A ladder of bounds on the lowest ¹Σ⁺, ³Σ⁺ and ³Π levels of two electrons on charges 1/2, 3/2, 1/2 and 1/2 (line, R = 2.5 bohr)

Two electrons move in the continuum around fixed point charges: X(1), X(2), X(3) and X(4) lie on a line in that order, with spacing R, where R = 2.5. In atomic units Ĥ = h₁ + h₂ + 1/r₁₂, with h = −∇²/2 − (1/2)/r_X(1) − (3/2)/r_X(2) − (1/2)/r_X(3) − (1/2)/r_X(4). Energies omit the Coulomb energy among the centres, (1/4)/2.5 + 2·(3/4)/2.5 + (1/4)/5 + (3/4)/5 + (1/4)/7.5 ≈ 0.933. The point group is C∞v, of whose rotations about the z axis only multiples of 45° are used to sort the states. In each of the sectors ¹Σ⁺ (totally symmetric), ³Σ⁺ and ³Π (transforming like x), the levels are E₀ ≤ E₁ ≤ …, with each multiplet counted once. Enclose E₀.

Bounds are rounded outwards (lower ones and ρ down, upper ones up). Percentage gaps come from the printed numbers.

The simplest bound unites the centres. With the hydrogen-like g_A = −∇²/2 − 3/r_A, h = (1/6)g_X(1) + (1/2)g_X(2) + (1/6)g_X(3) + (1/6)g_X(4), so dropping the repulsion and filling each g's shells gives at least −9 for singlets (1s²) and −5.625 for triplets (1s 2s). The states of h below −0.209 are counted by the eigenvalues above 1 of its Birman–Schwinger kernel. Expanding that in 1540 Sturmians, with a bound on the rest, shows that eigenvalue number 31 is at most 0.982, so there are only 30: 10×σ + 6×π + 3×δ + φ. Gaussian orbitals |i⟩ approximate those, and 5×σ + 3×π + δ more allow for correlation. Bounds on their residuals prove h ≥ Σ eᵢ|i⟩⟨i| − 0.209(1 − P), where P projects on all 43. These are the main ones used below, with their radius about the centre of charge, their mean inverse distance from each kind of centre (which shows where they sit) and their e:

orbital | √⟨r²⟩ | ⟨1/r_X(1)⟩ | ⟨1/r_X(2)⟩ | ⟨1/r_X(3)⟩ | ⟨1/r_X(4)⟩ | e
1σ | 1.41 | 0.40 | 1.50 | 0.41 | 0.20 | −1.6277
2σ | 2.68 | 0.30 | 0.43 | 0.69 | 0.36 | −0.8750
3σ | 3.65 | 0.60 | 0.47 | 0.28 | 0.22 | −0.7269
1π | 2.96 | 0.30 | 0.45 | 0.33 | 0.20 | −0.6736
4σ | 4.2 | 0.19 | 0.34 | 0.34 | 0.50 | −0.5503
5σ | 4.7 | 0.28 | 0.27 | 0.36 | 0.24 | −0.4658
2π | 4.4 | 0.24 | 0.27 | 0.29 | 0.25 | −0.4515
3π | 6.1 | 0.20 | 0.24 | 0.20 | 0.15 | −0.3626
4π | 6.3 | 0.19 | 0.19 | 0.19 | 0.20 | −0.2943

¹Σ⁺ has 15·16/2 (σ⊗σ) + 9·10/2 (π⊗π) + 4·5/2 (δ⊗δ) + 1·2/2 (φ⊗φ) = 176 configurations. ³Σ⁺ has 15·14/2 (σ⊗σ) + 9·8/2 (π⊗π) + 4·3/2 (δ⊗δ) = 147 configurations. ³Π has 15·9 (σ⊗π) + 9·4 (π⊗δ) + 4·1 (δ⊗φ) = 175 configurations. Without repulsion a configuration has its bare energy, the sum of its e. A state with an electron outside P is only known to lie above −1.6277 − 0.209 = −1.8367, a ceiling on every bound from these orbitals. Bazley's projection restores part of the repulsion: by Cauchy–Schwarz, 1/r₁₂ is at least the operator that is (Q r₁₂ Q)⁻¹ on a set Q of configurations and 0 elsewhere, so that replacement lowers every level.

Alone in Q, a configuration is lifted by 1/⟨r₁₂⟩, which is less than its true ⟨1/r₁₂⟩, while the others stay at their bare energies. The lowest few are:

sector | configuration | bare | ⟨r₁₂⟩ | bare + 1/⟨r₁₂⟩ | ⟨1/r₁₂⟩
¹Σ⁺ | (1σ)² | −1.6277 − 1.6277 = −3.2554 | 1.461 | −2.57 | 0.935
¹Σ⁺ | 1σ 2σ | −1.6277 − 0.8750 = −2.5027 | 2.910 | −2.16 | 0.449
¹Σ⁺ | 1σ 3σ | −1.6277 − 0.7269 = −2.3546 | 3.192 | −2.04 | 0.446
¹Σ⁺ | 1σ 4σ | −1.6277 − 0.5503 = −2.1780 | 4.453 | −1.95 | 0.320
³Σ⁺ | 1σ 2σ | −1.6277 − 0.8750 = −2.5027 | 3.155 | −2.19 | 0.371
³Σ⁺ | 1σ 3σ | −1.6277 − 0.7269 = −2.3546 | 3.315 | −2.05 | 0.352
³Σ⁺ | 1σ 4σ | −1.6277 − 0.5503 = −2.1780 | 4.507 | −1.96 | 0.272
³Σ⁺ | 1σ 5σ | −1.6277 − 0.4658 = −2.0935 | 4.590 | −1.88 | 0.265
³Π | 1σ 1π | −1.6277 − 0.6736 = −2.3013 | 3.011 | −1.97 | 0.395
³Π | 1σ 2π | −1.6277 − 0.4515 = −2.0792 | 4.470 | −1.86 | 0.262
³Π | 1σ 3π | −1.6277 − 0.3626 = −1.9903 | 5.693 | −1.81 | 0.225
³Π | 1σ 4π | −1.6277 − 0.2943 = −1.9220 | 6.190 | −1.76 | 0.187

With Q made of all configurations of the lowest orbitals (58 s in all), each sector's first two levels are bounded as follows:

orbitals | size of Q in ¹Σ⁺ | E₀ ≥ | E₁ ≥ | size of Q in ³Σ⁺ | E₀ ≥ | E₁ ≥ | size of Q in ³Π | E₀ ≥ | E₁ ≥
1 | 1 | −2.5710 | −2.5027 | 0 | −2.5027 | −2.3546 | 0 | −2.3013 | −2.0792
2 | 3 | −2.5686 | −2.3546 | 1 | −2.3546 | −2.1858 | 0 | −2.3013 | −2.0792
3 | 6 | −2.5584 | −2.1780 | 3 | −2.1853 | −2.1780 | 0 | −2.3013 | −2.0792
5 | 7 | −2.5558 | −2.1780 | 3 | −2.1853 | −2.1780 | 3 | −2.0792 | −1.9903
7 | 16 | −2.5507 | −2.1528 | 10 | −2.1826 | −2.0425 | 5 | −2.0792 | −1.9903
13 | 22 | −2.5491 | −2.1520 | 13 | −2.1821 | −2.0420 | 18 | −1.9678 | −1.9220
18 | 47 | −2.5455 | −2.1513 | 34 | −2.1812 | −2.0387 | 36 | −1.9674 | −1.8882
30 | 83 | −2.5437 | −2.1504 | 63 | −2.1804 | −2.0374 | 81 | −1.9664 | −1.8530
35 | 126 | −2.5377 | −2.1487 | 102 | −2.1797 | −2.0357 | 115 | −1.9658 | −1.8525
43 | 176 | −2.5066 | −2.1425 | 147 | −2.1748 | −2.0293 | 175 | −1.9605 | −1.8506

For a normalized ψ of K symmetrized correlated Gaussians, λ = ⟨Ĥ⟩ is an upper bound and r = (Ĥ − λ)ψ is the residual. If λ < ρ ≤ E₁, then (Ĥ − E₀)(Ĥ − ρ) ≥ 0, which gives Temple's E₀ ≥ λ − ‖r‖²/(ρ − λ). Even with half its kinetic energy, h is certified to stay above −3.1. So with T the electrons' kinetic energy and any s > 0, Ĥ + c ≥ (T + s)/2 for c = 6.2 + s/2. Dividing the product by Ĥ + c discounts the residual's short wavelengths, and gives the weighted bound E₀ ≥ λ − μ(ρ + c)/(ρ − λ) for a certified μ ≥ 2⟨r|(T + s)⁻¹|r⟩. Both norms are rounded up far enough to cover the rounding of λ.

¹Σ⁺ has ρ = −2.143, s = 2 and c = 7.2:

K | λ | ‖r‖² | μ | Temple's bound | weighted bound | seconds
4 | −2.438 | 1.41 | 0.0529 | −7.22 | −3.345 | 0.2
8 | −2.459 | 1.08 | 0.0186 | −5.88 | −2.757 | 0.5
16 | −2.4674 | 0.530 | 0.00430 | −4.11 | −2.5345 | 1.1
32 | −2.4691 | 0.244 | 0.000913 | −3.218 | −2.4833 | 2.4
64 | −2.46952 | 0.106 | 0.000112 | −2.795 | −2.47126 | 5.9
128 | −2.469570 | 0.0476 | 1.09×10⁻⁵ | −2.616 | −2.469739 | 17
256 | −2.4695745 | 0.0188 | 9.57×10⁻⁷ | −2.5272 | −2.4695894 | 61

In the last row ρ − λ = 0.3265745, so the weighted bound subtracts 9.57×10⁻⁷·5.057/0.3265745 ≤ 0.0000149.

³Σ⁺ has ρ = −2.03, s = 2 and c = 7.2:

K | λ | ‖r‖² | μ | Temple's bound | weighted bound | seconds
4 | −2.139 | 1.09 | 0.0343 | −12.2 | −3.766 | 0.2
8 | −2.158 | 0.746 | 0.0184 | −7.99 | −2.902 | 0.4
16 | −2.1674 | 0.454 | 0.00705 | −5.48 | −2.4327 | 1
32 | −2.1706 | 0.241 | 0.00159 | −3.89 | −2.2291 | 2.3
64 | −2.17129 | 0.123 | 0.000236 | −3.042 | −2.17993 | 5.7
128 | −2.171392 | 0.0639 | 2.49×10⁻⁵ | −2.624 | −2.172303 | 17
256 | −2.1714014 | 0.0234 | 2.60×10⁻⁶ | −2.337 | −2.1714965 | 63

In the last row ρ − λ = 0.1414014, so the weighted bound subtracts 2.60×10⁻⁶·5.17/0.1414014 ≤ 0.0000951.

³Π has ρ = −1.851, s = 2 and c = 7.2 (its Gaussians also reach ³Φ, which Bazley's bound puts above −1.8367):

K | λ | ‖r‖² | μ | Temple's bound | weighted bound | seconds
4 | −1.938 | 1.01 | 0.0241 | −13.6 | −3.420 | 0.3
8 | −1.9508 | 0.633 | 0.00931 | −8.30 | −2.4498 | 0.7
16 | −1.9556 | 0.355 | 0.00259 | −5.35 | −2.0881 | 1.5
32 | −1.9571 | 0.192 | 0.000568 | −3.77 | −1.9858 | 3.6
64 | −1.95738 | 0.112 | 0.000131 | −3.02 | −1.96397 | 9.5
128 | −1.95743 | 0.0423 | 2.96×10⁻⁵ | −2.355 | −1.95892 | 27
256 | −1.957443 | 0.0337 | 1.25×10⁻⁵ | −2.275 | −1.958072 | 79

In the last row ρ − λ = 0.106443, so the weighted bound subtracts 1.25×10⁻⁵·5.349/0.106443 ≤ 0.000629.

Here are the lower bounds together. In brackets is each one's gap to the best upper bound, relative to the ionization energy (the ion's ground energy, from a separate trial function, less this level's upper bound: −1.627 + 2.469 = 0.842 for ¹Σ⁺, −1.627 + 2.171 = 0.544 for ³Σ⁺, −1.627 + 1.957 = 0.330 for ³Π).

method | ¹Σ⁺ | ³Σ⁺ | ³Π
united centres | −9 (776%) | −5.625 (635%) | −5.625 (1111%)
bare | −3.2554 (93%) | −2.5027 (61%) | −2.3013 (104%)
Bazley, one configuration | −2.5710 (12%) | −2.3546 (34%) | −2.0792 (37%)
Bazley, 43 orbitals | −2.5066 (4.4%) | −2.1748 (0.62%) | −1.9605 (0.93%)
Temple | −2.5272 (6.8%) | −2.337 (30%) | −2.275 (96%)
weighted | −2.4695894 (0.0018%) | −2.1714965 (0.017%) | −1.958072 (0.19%)
E₀ ∈ | [−2.4695894, −2.4695745] | [−2.1714965, −2.1714014] | [−1.958072, −1.957443]

³Σ⁺ − ¹Σ⁺ is in [0.2980780, 0.2981880], and the first row whose bound on ³Σ⁺ proves that order is "Bazley, one configuration". ³Π − ¹Σ⁺ is in [0.5115025, 0.5121464], and the first row whose bound on ³Π proves that order is "bare". Adding at least 0.933 for the centres puts ³Σ⁺ above −1.239, at least 0.011 above separated centres with one 1s electron on a charge 3/2 and one 1s electron on a charge 1/2 (−9/8 − 1/8 = −1.25). The lowest triplet is ³Σ⁺, as the same methods give ³Π ≥ −1.958072 and at least −1.8367 in every other sector. The last trial functions have these means, which are not bounds (Σ runs over the electrons, and equivalent centres are averaged):

state | kinetic energy | r₁₂ | 1/r₁₂ | Σ1/r_X(1) | Σ1/r_X(2) | Σ1/r_X(3) | Σ1/r_X(4)
¹Σ⁺ | 1.493 | 2.08 | 0.639 | 0.794 | 2.381 | 0.850 | 0.417
³Σ⁺ | 1.405 | 3.97 | 0.290 | 0.621 | 1.800 | 1.026 | 0.687
³Π | 1.295 | 4.11 | 0.288 | 0.636 | 1.780 | 0.696 | 0.408